Critical couplings of the tail 1/r⁴ + 1/r⁶ + 2/r⁸ outside a hard core, from Birman–Schwinger traces

In the continuum in three dimensions, H = −∇² − g v(r) (ħ = 1, mass ½), with v(r) = 1/r⁴ + 1/r⁶ + 2/r⁸ outside a hard core at r = 1, where the wavefunction vanishes. Bound states with ℓ = 3 appear at couplings g₁ < g₂ < …. Bound the first two from the sums Tₙ = Σⱼ gⱼ⁻ⁿ, then repeat for ℓ = 4 and for ℓ = 5.

Bounds are rounded outwards (lower ones down, upper ones up). Percentages come from the printed numbers.

At zero energy the decaying radial function is f/r⁴, with f″ − 6f′/r = −g v f and f(∞) = 1. It fits the core when the Jost function D(g) = f(1) vanishes. In f = Σ(−g)ⁿfₙ, with f₀ = 1, the step from v fₙ to fₙ₊₁ turns r^(−p) into r^(2−p)/((p − 2)(p + 5)). With D = Σ(−g)ⁿdₙ:

v f₀ = 1/r⁴ + 1/r⁶ + 2/r⁸
f₁ = 1/(18r²) + 1/(44r⁴) + 1/(39r⁶)
d₁ = 1/18 + 1/44 + 1/39 = 535/5148 ≈ 0.1039239
v f₁ = 1/(18r⁶) + 31/(396r⁸) + 821/(5148r¹⁰) + 61/(858r¹²) + 2/(39r¹⁴)
f₂ = 1/(792r⁴) + 31/(30888r⁶) + 821/(617760r⁸) + 61/(145860r¹⁰) + 1/(4446r¹²)
d₂ = 1/792 + 31/30888 + 821/617760 + 61/145860 + 1/4446 = 845711/199536480 ≈ 0.004238378
d₃ ≈ 0.00009522762, d₄ ≈ 1.370227×10⁻⁶, d₅ ≈ 1.377943×10⁻⁸, d₆ ≈ 1.025978×10⁻¹⁰

Decimals are shown rounded, and later steps use unrounded values. D is the determinant Π(1 − g/gⱼ) of a positive kernel, so T₁ = d₁, T₂ = d₁T₁ − 2d₂, and so on by Newton's identities:

T₂ = 286225/26501904 − 845711/99768240 ≈ 0.002323412
T₃ ≈ 0.000241457897 − 0.000440468562 + 0.000285682859 ≈ 0.00008667219
T₄ ≈ 9.0073084×10⁻⁶ − 9.8474967×10⁻⁶ + 9.8964212×10⁻⁶ − 5.4809080×10⁻⁶ ≈ 3.575325×10⁻⁶
T₅ ≈ 1.519629×10⁻⁷, T₆ ≈ 6.525400×10⁻⁹

Positivity means Tₙ^(−1/n) < g₁ < Tₙ₋₁/Tₙ. By Bonferroni's inequalities, the first zero of D cut off at order n is a lower bound for odd n and an upper one for even n. A validated node count gives 23.1475 < g₁ < 23.1476, and brackets give each printed bound's relative error, from the middle of that interval.

n | Tₙ^(−1/n) | Tₙ₋₁/Tₙ | zero at order n
1 | 9.6 (59%) | none | 9.6 (59%)
2 | 20.7 (11%) | 44.8 (94%) | none
3 | 22.59 (2.4%) | 26.9 (16%) | 16.7 (28%)
4 | 22.99 (0.68%) | 24.3 (5.0%) | none
5 | 23.102 (0.20%) | 23.53 (1.7%) | 22.0 (5.0%)
6 | 23.133 (0.063%) | 23.29 (0.62%) | 23.38 (1.0%)

Four traces also define a 2×2 Ritz problem, (T₁ − gT₂)(T₃ − gT₄) = (T₂ − gT₃)², or g² − 214.1025g + 4540.376 = 0. Its roots G₁ ≈ 23.86716 and G₂ ≈ 190.235 give g₁ ≤ 23.87, 1.6 times closer than T₃/T₄, and g₂ ≤ 191. Taking G₂⁻⁴ ≈ 7.64×10⁻¹⁰ out of T₄ raises that trace's bound from 22.9969 to g₁ ≥ 22.9982, which removes 0.86% of its error. Taking G₁⁻³ ≈ 0.000073553 out of T₃ gives g₂ ≥ 42.3, which is 28% below the node count's g₂ ≈ 58.972.

For ℓ = 4, the divisor is (p − 2)(p + 7):
v f₀ = 1/r⁴ + 1/r⁶ + 2/r⁸
f₁ = 1/(22r²) + 1/(52r⁴) + 1/(45r⁶)
d₁ = 1/22 + 1/52 + 1/45 = 2237/25740 ≈ 0.08690754
v f₁ = 1/(22r⁶) + 37/(572r⁸) + 3407/(25740r¹⁰) + 71/(1170r¹²) + 2/(45r¹⁴)
f₂ = 1/(1144r⁴) + 37/(51480r⁶) + 3407/(3500640r⁸) + 71/(222300r¹⁰) + 1/(5670r¹²)
d₂ = 1/1144 + 37/51480 + 3407/3500640 + 71/222300 + 1/5670 ≈ 0.003061857
d₃ ≈ 0.00006071310, d₄ ≈ 7.829632×10⁻⁷
T₂ = 5004169/662547600 − 64149983/10475665200 ≈ 0.001429205
T₃ ≈ 0.000124208726 − 0.000266098472 + 0.000182139310 ≈ 0.00004024956
T₄ ≈ 3.4979904×10⁻⁶ − 4.3760231×10⁻⁶ + 5.2764263×10⁻⁶ − 3.1318528×10⁻⁶ ≈ 1.266541×10⁻⁶
Then g² − 276.3894g + 7654.982 = 0, so 29.81 ≤ g₁ ≤ 31.3 and, from T₃, 51.3 ≤ g₂ ≤ 246.

For ℓ = 5, the divisor is (p − 2)(p + 9):
v f₀ = 1/r⁴ + 1/r⁶ + 2/r⁸
f₁ = 1/(26r²) + 1/(60r⁴) + 1/(51r⁶)
d₁ = 1/26 + 1/60 + 1/51 = 991/13260 ≈ 0.07473605
v f₁ = 1/(26r⁶) + 43/(780r⁸) + 1501/(13260r¹⁰) + 9/(170r¹²) + 2/(51r¹⁴)
f₂ = 1/(1560r⁴) + 43/(79560r⁶) + 79/(106080r⁸) + 3/(11900r¹⁰) + 1/(7038r¹²)
d₂ = 1/1560 + 43/79560 + 79/106080 + 3/11900 + 1/7038 = 594449/256183200 ≈ 0.002320406
d₃ ≈ 0.00004123292, d₄ ≈ 4.824578×10⁻⁷
T₂ = 982081/175827600 − 594449/128091600 ≈ 0.0009446652
T₃ ≈ 0.000070600542 − 0.000173417965 + 0.000123698756 ≈ 0.00002088133
T₄ ≈ 1.56058834×10⁻⁶ − 2.19200662×10⁻⁶ + 3.08158539×10⁻⁶ − 1.92983105×10⁻⁶ ≈ 5.203361×10⁻⁷
Then g² − 345.1786g + 12036.69 = 0, so 37.23 ≤ g₁ ≤ 39.4 and, from T₃, 60.6 ≤ g₂ ≤ 306.

In these two cases node counts give g₁ ≈ 30.067 and 37.639, and g₂ ≈ 71.678 and 85.006, so g₂/g₁ goes from 2.55 to 2.38 and 2.26. Bargmann's 1/T₁ now falls short of g₁ by 62% and 64%, and T₂^(−1/2) by 12% and 14%. Since 39.4 < 42.3, the first ℓ = 5 level binds before the second ℓ = 3 level.